Spin conditions in density-matrix bounds: GaH₂⁻, (6e, 6o)

The model geometry, chosen for the triplet, is C2v, with these bond lengths in Å: each Ga–H 1.61. Angle: H1–Ga–H2 120°. H is the Coulomb Hamiltonian of 6 electrons in the 6 natural orbitals of a CASSCF/cc-pVDZ solution, averaged equally over ³B₁ and ¹A₁, with 14 inner orbitals (7 a₁, 1 a₂, 3 b₁, 3 b₂) kept full. This finite model is defined by its integrals in double precision, and its lower bounds say nothing about the continuum.

Orbitals (C2v labels; main atomic weights):
1 (a₁): σ(Ga–H); H 1s 49%, Ga 4s 45%
2 (b₂): σ(Ga–H); H 1s 61%, Ga 4p 38%
3 (a₁): on Ga; Ga 4p 61%, Ga 4s 29%
4 (b₁): Ga 4pπ
5 (a₁): σ*(Ga–H); H 1s 42%, Ga 4p 30%
6 (b₂): σ*(Ga–H); Ga 4p 57%, H 1s 37%

The determinant Φ with occupations |221100⟩ and unpaired spins up lies at −1924.3121 hartree. E is H's lowest triplet eigenvalue, in millihartree (mEh) from there, and −E will be called the correlation energy. How much does each way of imposing the spin tighten the lower bound, and can the bounds order the triplet and the singlet of this H?

Energy bounds are rounded outwards (lower ones down, upper ones up). The gaps and percentages that follow come from the printed numbers, and are rounded up where marked ≤.

⟨H⟩ is linear in the one- and two-electron density matrices (the moments), so its minimum under conditions that every state obeys is a lower bound, here certified in interval arithmetic. The minimizing moments are called the optimum. With annihilators a, occupations n = a†a and their total N, ⟨B†B⟩ ≥ 0 for any linear combination B of monomials aa (D), a†a† (Q) or a†a (G). For aaa (T1) or a†aa (T2), the three-electron terms cancel in ⟨B†B + BB†⟩ ≥ 0. T2′ is ⟨B†B + CC†⟩ ≥ 0, where C is of type a†aa and B adds single annihilators to it.

Full CI (51 ³B₁ functions) gives a state Ψ with the leading weights |221100⟩ 0.973, |111111⟩ 0.0071, |201120⟩ 0.0050, |021120⟩ 0.0025, |201102⟩ 0.0025, |202110⟩ 0.0023 and occupations 1.981, 1.969, 1.002, 1.000, 0.030, 0.019. Ψ proves E ≤ −29.839 and is numerically exact, so a lower bound's gap to that is its own slack. The lowest singlet (¹A₁, led by |222000⟩ 0.920, |220200⟩ 0.053) is at most −32.375, the lowest quintet (⁵A₂, led by |211110⟩ 0.876, |121101⟩ 0.085) is at most 373.3 and the lowest septet (⁷B₁, led by |111111⟩ 1.00) is at most 883.0.

With only ⟨X(N − 6)⟩ = 0, for X = 1 or a†a, every spin is admitted, so the singlet caps the bound at −32.375. ⟨X(S_z − 1)⟩ = 0 admits every S ≥ 1. ⟨S²⟩ = 2 on spin-averaged moments admits mixtures, such as 2/3 singlet and 1/3 quintet (2/3×0 + 1/3×6 = 2). Those trial states give 2/3×(−32.375) + 1/3×373.3 ≈ 102.9, which is above E, so this mixture does no harm. One can also fix ⟨S²⟩ together with any S_z of the triplet. In the top component, S_z = 1, which is Ψ's and has 4 ↑ and 2 ↓ electrons, ⟨S₋S₊⟩ = 2 − 1×2 = 0, so ⟨XS₊⟩ = 0 as well.

Lower bounds on E, with gaps over the correlation energy:
imposed | moments | DQG | DQG+T1 | DQG+T1+T2′ | seconds | ⟨S²⟩ at DQG
no spin | 135 | −40.54 (36%) | −34.79 (17%) | −32.47 (8.8%) | 0.09/0.1/0.5 | 0.78
S², averaged | 135 | −36.77 (23%) | −30.978 (3.8%) | −29.987 (0.50%) | 0.08/0.1/0.4 | 2.00
S_z = 1 alone | 314 | −31.028 (4.0%) | −29.925 (0.29%) | −29.841 (≤ 0.0068%) | 0.2/0.3/1.7 | 2.00
S², S_z = 0 | 314 | −35.93 (20%) | −30.651 (2.7%) | −29.928 (0.30%) | 0.2/0.3/1.7 | 2.00
S², S_z = 1, S₊ | 314 | −30.965 (3.8%) | −29.920 (0.27%) | −29.841 (≤ 0.0068%) | 0.3/0.5/1.8 | 2.00

The top component closes 84% of the averaged DQG gap. In a true triplet, the projection theorem gives that component's n↑, n↓ = n/2 ± 1/2 ⟨s·S⟩ for an orbital with occupation n and spin s. At the DQG optima (uncertified):
orbital | n↑, n↓ in Ψ | top component | averaged n | averaged ⟨s·S⟩ | implied n↑, n↓
1 | 0.992, 0.989 | 0.992, 0.988 | 1.972 | 0.003 | 0.988, 0.985
2 | 0.985, 0.984 | 0.985, 0.982 | 1.964 | 0.009 | 0.987, 0.978
3 | 0.997, 0.005 | 0.996, 0.007 | 1.020 | 0.984 | 1.002, 0.018
4 | 0.999, 0.001 | 0.998, 0.002 | 0.984 | 0.995 | 0.990, −0.006
5 | 0.017, 0.013 | 0.017, 0.013 | 0.035 | 0.004 | 0.020, 0.016
6 | 0.011, 0.008 | 0.012, 0.008 | 0.025 | 0.006 | 0.016, 0.010
No triplet has n₃↑ = 1.002 or n₄↓ = −0.006.

Even in the top component, the DQG optimum violates T1, for example on orbitals 2 [σ(Ga–H)], 3 [on Ga] and 5, 6 [σ*(Ga–H)]. Take B₁ = a₆↓a₃↓a₂↑ and B₂ = a₆↓a₅↓a₂↑ (braces are anticommutators).
rounded mean of | Ψ | DQG
{B₁†, B₁} = n₂↑n₃↓n₆↓ + (1−n₂↑)(1−n₃↓)(1−n₆↓) = 1 − n₂↑ − n₃↓ − n₆↓ + n₂↑n₃↓ + n₂↑n₆↓ + n₃↓n₆↓ | 0.0071 | 0.0046
{B₂†, B₂} = n₂↑n₅↓n₆↓ + (1−n₂↑)(1−n₅↓)(1−n₆↓) | 0.0039 | 0.0040
{B₁†, B₂} = [n₂↑n₆↓ − (1−n₂↑)(1−n₆↓)]a†₃↓a₅↓ = −(1 − n₂↑ − n₆↓)a†₃↓a₅↓ | −0.0049 | −0.0056
In the last column the cross term's size exceeds the Cauchy–Schwarz limit √(0.0046×0.0040) = 0.0043. For B = B₁ + B₂, ⟨B†B + BB†⟩ = 0.0046 + 0.0040 − 2×0.0056 = −0.0026, against 0.0012 in Ψ. Alone, this 2×2 block gives E ≥ −30.903, closing 5.5% of the gap.

There too, the DQG optimum violates T2, for example on orbitals 2 [σ(Ga–H)] and 4 [Ga 4pπ]. For B = a†₂↑a₄↓a₄↑, {B†, B} = (1−n₂↑)n₄↑n₄↓ + n₂↑(1−n₄↑)(1−n₄↓) = n₂↑ − n₂↑n₄↑ − n₂↑n₄↓ + n₄↑n₄↓ has the rounded mean 0.0000 in Ψ, but −0.0003 in that optimum. Alone, this inequality gives E ≥ −30.961, closing 0.4% of the gap.

With averaged moments, the DQG optimum violates T1, for example on orbitals 2 [σ(Ga–H)], 4 [Ga 4pπ] and 5 [σ*(Ga–H)]. Take B₁ = a₅↑a₄↑a₂↓ and B₂ = a₅↑a₄↓a₂↑.
rounded mean of | averaged Ψ | DQG
{B₁†, B₁} = n₂↓n₄↑n₅↑ + (1−n₂↓)(1−n₄↑)(1−n₅↑) = 1 − n₂↓ − n₄↑ − n₅↑ + n₂↓n₄↑ + n₂↓n₅↑ + n₄↑n₅↑ | 0.007 | 0.002
{B₂†, B₂} = n₂↑n₄↓n₅↑ + (1−n₂↑)(1−n₄↓)(1−n₅↑) | 0.007 | 0.001
{B₁†, B₂} = [n₅↑ + (1−n₅↑)]a†₂↓a†₄↑a₄↓a₂↑ = a†₂↓a†₄↑a₄↓a₂↑ | 0.000 | 0.006
In the last column the cross term's size exceeds the Cauchy–Schwarz limit √(0.002×0.001) = 0.001. For B = B₁ − B₂, ⟨B†B + BB†⟩ = 0.002 + 0.001 − 2×0.006 = −0.009, against 0.014 in the averaged Ψ.

The singlet is bounded with averaged moments and ⟨S²⟩ = 0. With the top component's bounds and the two trial energies, that encloses its height above the triplet.
conditions | singlet ≥ | at least | at most
DQG | −36.95 | −36.95 − (−29.839) = −7.111 | −32.375 − (−30.965) = −1.410
DQG+T1 | −33.466 | −33.466 − (−29.839) = −3.627 | −32.375 − (−29.920) = −2.455
DQG+T1+T2′ | −32.403 | −32.403 − (−29.839) = −2.564 | −32.375 − (−29.841) = −2.534
DQG proves that the singlet is the lower of the two in these orbitals, and the last rung pins the splitting to a width of 0.030, or 1.2% of the trial energies' difference.